Is there a gap in a qutrit chain with the moves 11 ↔ 20 and 12 ↔ 21?

Each site of an infinite chain has the states |0⟩, |1⟩, |2⟩, and H = Σhᵢ, where hᵢ acts on 2 consecutive sites as 2P₁ + 2P₂ + P₃, with orthogonal projectors on
P₁: |11⟩ − 3|20⟩
P₂: 2|12⟩ − |21⟩
P₃: |10⟩
Bound Δ, the infimum of the positive spectrum over all finite defects and domain walls between zero-energy states.

All bounds are rounded outwards (lower ones down, upper ones up). The percentage width comes from the printed bounds, as does the percentage after “at least”, which is rounded down.

The moves conserve the count N(1) + 2N(2). Up to period 3, the repeating patterns on which no term acts are 0 and 2.

Upper bounds. H maps a finite defect in such patterns only to other shapes and positions of it, and any positive level among these is at least Δ (z is the Bloch phase per step, tried at ±1). A search of hundreds of defects for low levels gave these examples:
- …000 1 000… cannot move. On it H = 1.
- …000 2 000… and …000 11 000… form a closed class, which stays in place. On it 5H = [[9,−3], [−3,6]]. Here the lowest level is (15 − 3√5)/10 ≤ 0.8292.
- …222 1 222… only hops, in steps of 1. On it 5H = 10 − 4z − 4z⁻¹. At z = 1 this is 2/5.

On 3 sites, h₁+h₂ splits the strings on which it acts into connected classes:
010 (and 3 more with this spectrum): 1
011 020 (and 1 more with this spectrum): [[1,−3], [−3,9]]/5, eigenvalues 0, 2
110 200: [[6,−3], [−3,9]]/5, characteristic polynomial 5x² − 15x + 9, eigenvalues (15 − 3√5)/10, (15 + 3√5)/10
111 120 201 210: [[2,−3,−3,0], [−3,17,0,−4], [−3,0,9,0], [0,−4,0,7]]/5, characteristic polynomial 125x⁴ − 875x³ + 1835x² − 1205x + 72, eigenvalues 0.0662, 1.15, 2.01, 3.78
112 121 202 211 220: [[9,−4,−3,0,0], [−4,10,0,−4,0], [−3,0,9,0,0], [0,−4,0,3,−3], [0,0,0,−3,9]]/5, characteristic polynomial x(625x⁴ − 5000x³ + 14350x² − 17400x + 7416), eigenvalues 0, 0.993, 1.84, 2.16, 3.01
122 212 221: [[8,−4,0], [−4,10,−4], [0,−4,2]]/5, eigenvalues 0, 6/5, 14/5

A short certificate, checked exactly, is M = 0.25{h₁,h₂} + 0.45{h₂,h₃} + 0.3{h₃,h₄} + 0.3{h₁,h₃} + 0.7{h₂,h₄} + {h₁,h₄} + ΣᵢΣ_P aᵢ(P) g(P) Pᵢ ≥ 0, where h = Σg(P) P:
projector | g | a₁, a₂, a₃, a₄ | g − Σa
P₁ | 2 | 0.1, 0.3, 0.6, 0.82 | 0.18
P₂ | 2 | 0.2, 0.63, 0.84, 0.15 | 0.18
P₃ | 1 | 0.01, 0.2, 0.3, 0.31 | 0.18
The anticommutators have total weight 1 at each distance up to 3, as in H², and farther terms commute and have products ≥ 0. So the translates of M add up to at most H² − 0.18H, and Δ ≥ 0.18.

Lower bounds. Let εₘ be the least nonzero level of m consecutive terms with open ends. Terms more than 1 apart commute, so their products are ≥ 0, and ‖h‖ ≤ 2. Squaring the block and adding its translates, as Knabe did, then gives Δ ≥ (mεₘ − 2)/(m − 1), which no length below makes positive. More flexibly, a semidefinite program makes Σᵢⱼhᵢhⱼ/(m − |i − j|) − γΣhᵢ/m + Y⊗1 − 1⊗Y ≥ 0 on the block, where Y acts on the excited states of m − 1 terms, within each class of strings that they connect. Over all translates Y cancels and only distant products are missing, so H² ≥ γH and Δ ≥ γ.
m | largest matrix | εₘ ≥ | in the class of | unknowns in Y | γ | seconds
2 | 5 | 0.0662 | 111 | 3 | fails (≈ −0.62) | 0.01
3 | 12 | 0.0533 | 1112 | 32 | 0.287 | 0.09
4 | 30 | 0.0501 | 11122 | 227 | 0.399999 | 0.2
5 | 76 | 0.0493 | 111222 | – | not run | 0.06
6 | 196 | 0.0491 | 1112222 | – | not run | 0.2

What mattered at m = 4. Each version of that inequality is limited by a worst block state (uncertified), whose products at distance 0, 1, … add up to about the best γ, in units of its energy. With Y = 0 it has ≈0, ≈0, 47, 53% of its energy on successive terms, whereas Y forces equal shares.
version | % of its energy in the leading parts of h | products by distance | γ
Y = 0 | P₂: 47, P₁: 39, P₃: 14 | 1.856, −2.378, ≈0, ≈0 | none
no products beyond distance 1 | P₂: 60, P₁: 23, P₃: 17 | 1.8345, −1.7790 | 0.0555
full | P₂: 100 | 2.000, −1.600, ≈0, ≈0 | 0.399999

So 0.399999 ≤ Δ ≤ 2/5, a width of under 0.001% of the upper bound. The level ε₆ ≤ 0.0492, with ≈0, <1, 1, 4, 46, 49% of its energy on successive terms, lies at least 87% below Δ: the ends put it inside the bulk gap.